A sum of squares for the Hubbard model on a bow tie

The operator cᵢσ removes an electron of spin σ, with nᵢσ = c†ᵢσcᵢσ and nᵢ = nᵢ↑ + nᵢ↓. Summing over both spins, over all sites and over the bonds 1–2, 1–3, 2–3, 3–4, 3–5, 4–5, H = −Σ t(c†ᵢσcⱼσ + h.c.) + Σ U nᵢ↑nᵢ↓. There are N particles. Enclose the lowest eigenvalue E₀ for
  (a) t = 1 on 1–2, 4–5 and 3 elsewhere; U = 4; N = 2
  (b) t = −1 on 1–2, 4–5 and 1 elsewhere; U = 2; N = 4

Bounds are rounded outwards (lower ones down, upper ones up). Unless stated otherwise, percentages come from the rounded numbers as printed.

(a) The aim is to write the energy as a constant plus squares A†A, whose means cannot be negative. H is unchanged by complex conjugation, ↑ ↔ ↓ and the site permutations (1 4 2 5) and (1 2). Average the ground state over the group that these generate, and write ≃ between operators that then have equal means. Then H ≃ −8c†₁↑c₂↑ − 48c†₁↑c₃↑ + 16n₁↑n₁↓ + 4n₃↑n₃↓. Take
  A₁ = 5 − 2n₁↑ − 6n₂↑ − 3n₃↓ + 10n₄↑ − 2n₅↑ − 9c†₃↑c₂↑ − 9c†₄↑c₃↑ + 6n₃↑n₃↓
    A₁†A₁ = 25 − 16n₁↑ + 57n₂↑ + 81n₃↑ − 21n₃↓ + 200n₄↑ − 16n₅↑ + 24n₁↑n₂↑ + 12n₁↑n₃↓ − 40n₁↑n₄↑ + 8n₁↑n₅↑ − 81n₂↑n₃↑ + 36n₂↑n₃↓ − 120n₂↑n₄↑ + 24n₂↑n₅↑ + 60n₃↑n₃↓ − 81n₃↑n₄↑ − 60n₃↓n₄↑ + 12n₃↓n₅↑ − 40n₄↑n₅↑ − 24n₁↑n₃↑n₃↓ − 72n₂↑n₃↑n₃↓ + 120n₃↑n₃↓n₄↑ − 24n₃↑n₃↓n₅↑ − (45c†₂↑c₃↑ + 135c†₃↑c₄↑ − 18n₁↑c†₂↑c₃↑ − 18n₁↑c†₃↑c₄↑ − 54n₂↑c†₃↑c₄↑ + 27n₃↓c†₂↑c₃↑ − 27n₃↓c†₃↑c₄↑ + 90n₄↑c†₂↑c₃↑ − 18n₅↑c†₂↑c₃↑ − 18n₅↑c†₃↑c₄↑ + h.c.) ≃ 25 + 225n₁↑ + 60n₃↑ − 360c†₁↑c₃↑ − 16n₁↑n₂↑ − 162n₁↑n₃↑ − 128n₁↑n₄↑ + 60n₃↑n₃↓ + 72n₁↑c†₂↑c₃↑
  A₂ = 8n₄↑ − 4c†₄↑c₃↑ − c†₄↑c₅↑ (a G condition, as squares of one-body operators are called)
    A₂†A₂ = 16n₃↑ + 64n₄↑ + n₅↑ − 16n₃↑n₄↑ − n₄↑n₅↑ − (32c†₃↑c₄↑ − 4c†₃↑c₅↑ + 8c†₄↑c₅↑ + 4n₄↑c†₃↑c₅↑ + h.c.) ≃ 65n₁↑ + 16n₃↑ − 16c†₁↑c₂↑ − 56c†₁↑c₃↑ − n₁↑n₂↑ − 16n₁↑n₃↑ − 8n₁↑c†₂↑c₃↑
  (Σn − 2) ≃ −2 + 8n₁↑ + 2n₃↑, whose mean is 0
Let W = A₁†A₁ + 9A₂†A₂ − 102(Σn − 2), and compare it with the energy term by term:
operator | coefficient in W | in 18H
c†₁↑c₂↑ | 9·(−16) = −144 | −144
c†₁↑c₃↑ | −360 + 9·(−56) = −864 | −864
n₁↑n₁↓ | 0 | 288
n₃↑n₃↓ | 60 | 72
n₁↑ | 225 + 9·65 − 102·8 = −6 | 0
n₃↑ | 60 + 9·16 − 102·2 = 0 | 0
n₁↑n₂↑ | −16 + 9·(−1) = −25 | 0
n₁↑n₄↑ | −128 | 0
n₁↑c†₂↑c₃↑ | 72 + 9·(−8) = 0 | 0
n₁↑n₃↑ | −162 + 9·(−16) = −306 | 0
1 | 25 − 102·(−2) = 229 | 0
So 18H ≃ W − 229 + 6n₁↑ + 288n₁↑n₁↓ + 25n₁↑n₂↑ + 306n₁↑n₃↑ + 128n₁↑n₄↑ + 12n₃↑n₃↓. As ⟨W⟩ ≥ 0 and products of n's have means in [0, 1] and the other terms in [−½, ½], E₀ ≥ −229/18 ≥ −12.7223.

For an upper bound, fill the orbital (2, 2, 3, 2, 2) with both spins. Then γᵢⱼ = ⟨c†ᵢcⱼ⟩ for one spin is the sum of vᵢvⱼ/|v|² over the orbitals v, so γ₁₁ = γ₂₂ = γ₄₄ = γ₅₅ = γ₁₂ = γ₄₅ = 4/25, γ₃₃ = 9/25, γ₁₃ = γ₂₃ = γ₃₄ = γ₃₅ = 6/25. By Wick's theorem, ⟨nᵢnⱼ⟩ = γᵢᵢγⱼⱼ − γᵢⱼ², without the last term for opposite spins, so ⟨n₁↑n₁↓⟩ = ⟨n₂↑n₂↓⟩ = ⟨n₄↑n₄↓⟩ = ⟨n₅↑n₅↓⟩ = 16/625, ⟨n₃↑n₃↓⟩ = 81/625. This gives −8·(4/25) − 48·(6/25) = −64/5 from the hopping and 16·(16/625) + 4·(81/625) = 116/125 from the interaction. So ⟨H⟩ = −11.872.

Hence −12.7223 ≤ E₀ ≤ −11.872, a gap of 6.6% of the energy that the trial state gains by hopping (12.8). Numerically (uncertified) E₀ ≈ −12.0862, so the lower bound has 75% of the slack. Of the unrounded lower bound's slack in the ground state, in shares rounded to add up, the squares in turn hold 33%, 11%, and the leftover terms 56%.

(b) Average as before. Then H ≃ 8c†₁↑c₂↑ − 16c†₁↑c₃↑ + 8n₁↑n₁↓ + 2n₃↑n₃↓. Take
  A₁ = 8c₁↑ + 8c₂↑ − 7c₃↑ − n₃↓c₃↑
    A₁†A₁ = 64n₁↑ + 64n₂↑ + 49n₃↑ + 15n₃↑n₃↓ + (64c†₁↑c₂↑ − 56c†₁↑c₃↑ − 56c†₂↑c₃↑ − 8n₃↓c†₁↑c₃↑ − 8n₃↓c†₂↑c₃↑ + h.c.) ≃ 128n₁↑ + 49n₃↑ + 128c†₁↑c₂↑ − 224c†₁↑c₃↑ + 15n₃↑n₃↓ − 32n₃↑c†₁↓c₃↓
  A₂ = 3c†₁↑c†₃↓ + 3c†₂↑c†₃↓ + 5c†₃↑c†₃↓ (a Q condition, as squares of pairs c†c† are called)
    A₂†A₂ = 43 − 9n₁↑ − 9n₂↑ − 25n₃↑ − 43n₃↓ + 9n₁↑n₃↓ + 9n₂↑n₃↓ + 25n₃↑n₃↓ − (9c†₁↑c₂↑ + 15c†₁↑c₃↑ + 15c†₂↑c₃↑ − 9n₃↓c†₁↑c₂↑ − 15n₃↓c†₁↑c₃↑ − 15n₃↓c†₂↑c₃↑ + h.c.) ≃ 43 − 18n₁↑ − 68n₃↑ − 18c†₁↑c₂↑ − 60c†₁↑c₃↑ + 18n₁↑n₃↓ + 25n₃↑n₃↓ + 18n₃↑c†₁↓c₂↓ + 60n₃↑c†₁↓c₃↓
  A₃ = c†₃↑c₁↓ + c†₃↑c₂↓ − c†₃↑c₃↓ (a G condition)
    A₃†A₃ = n₁↓ + n₂↓ + n₃↓ − n₁↓n₃↑ − n₂↓n₃↑ − n₃↑n₃↓ + (c†₁↓c₂↓ − c†₁↓c₃↓ − c†₂↓c₃↓ − n₃↑c†₁↓c₂↓ + n₃↑c†₁↓c₃↓ + n₃↑c†₂↓c₃↓ + h.c.) ≃ 2n₁↑ + n₃↑ + 2c†₁↑c₂↑ − 4c†₁↑c₃↑ − 2n₁↑n₃↓ − n₃↑n₃↓ − 2n₃↑c†₁↓c₂↓ + 4n₃↑c†₁↓c₃↓
  (Σn − 4) ≃ −4 + 8n₁↑ + 2n₃↑, whose mean is 0
Let W = 3A₁†A₁ + A₂†A₂ + 9A₃†A₃ − 48(Σn − 4):
operator | in W | in 48H
c†₁↑c₂↑ | 3·128 − 18 + 9·2 = 384 | 384
c†₁↑c₃↑ | 3·(−224) − 60 + 9·(−4) = −768 | −768
n₁↑n₁↓ | 0 | 384
n₃↑n₃↓ | 3·15 + 25 + 9·(−1) = 61 | 96
n₁↑ | 3·128 − 18 + 9·2 − 48·8 = 0 | 0
n₃↑c†₁↓c₃↓ | 3·(−32) + 60 + 9·4 = 0 | 0
n₃↑ | 3·49 − 68 + 9 − 48·2 = −8 | 0
n₁↑n₃↓ | 18 + 9·(−2) = 0 | 0
n₃↑c†₁↓c₂↓ | 18 + 9·(−2) = 0 | 0
1 | 43 − 48·(−4) = 235 | 0
So 48H ≃ W − 235 + 8n₃↑ + 384n₁↑n₁↓ + 35n₃↑n₃↓. Thus E₀ ≥ −235/48 ≥ −4.8959.

For an upper bound, fill the orthogonal orbitals (−1, 1, 0, 1, −1) and (1, 1, 2, 1, 1) with both spins. Then γ₁₁ = γ₂₂ = γ₄₄ = γ₅₅ = 3/8, γ₃₃ = 1/2, γ₁₂ = γ₄₅ = −1/8, γ₁₃ = γ₂₃ = γ₃₄ = γ₃₅ = 1/4. By Wick's theorem, ⟨n₁↑n₁↓⟩ = ⟨n₂↑n₂↓⟩ = ⟨n₄↑n₄↓⟩ = ⟨n₅↑n₅↓⟩ = 9/64, ⟨n₃↑n₃↓⟩ = 1/4. This gives 8·(−1/8) − 16·(1/4) = −5 from the hopping and 8·(9/64) + 2·(1/4) = 13/8 from the interaction. So ⟨H⟩ = −27/8 = −3.375.

Hence −4.8959 ≤ E₀ ≤ −3.375, a gap of 30% of the energy that the trial state gains by hopping (5). Numerically E₀ ≈ −4.1807, so the upper bound has 53% of the slack. The squares hold 20%, 13%, 1%, and the leftover terms 66%.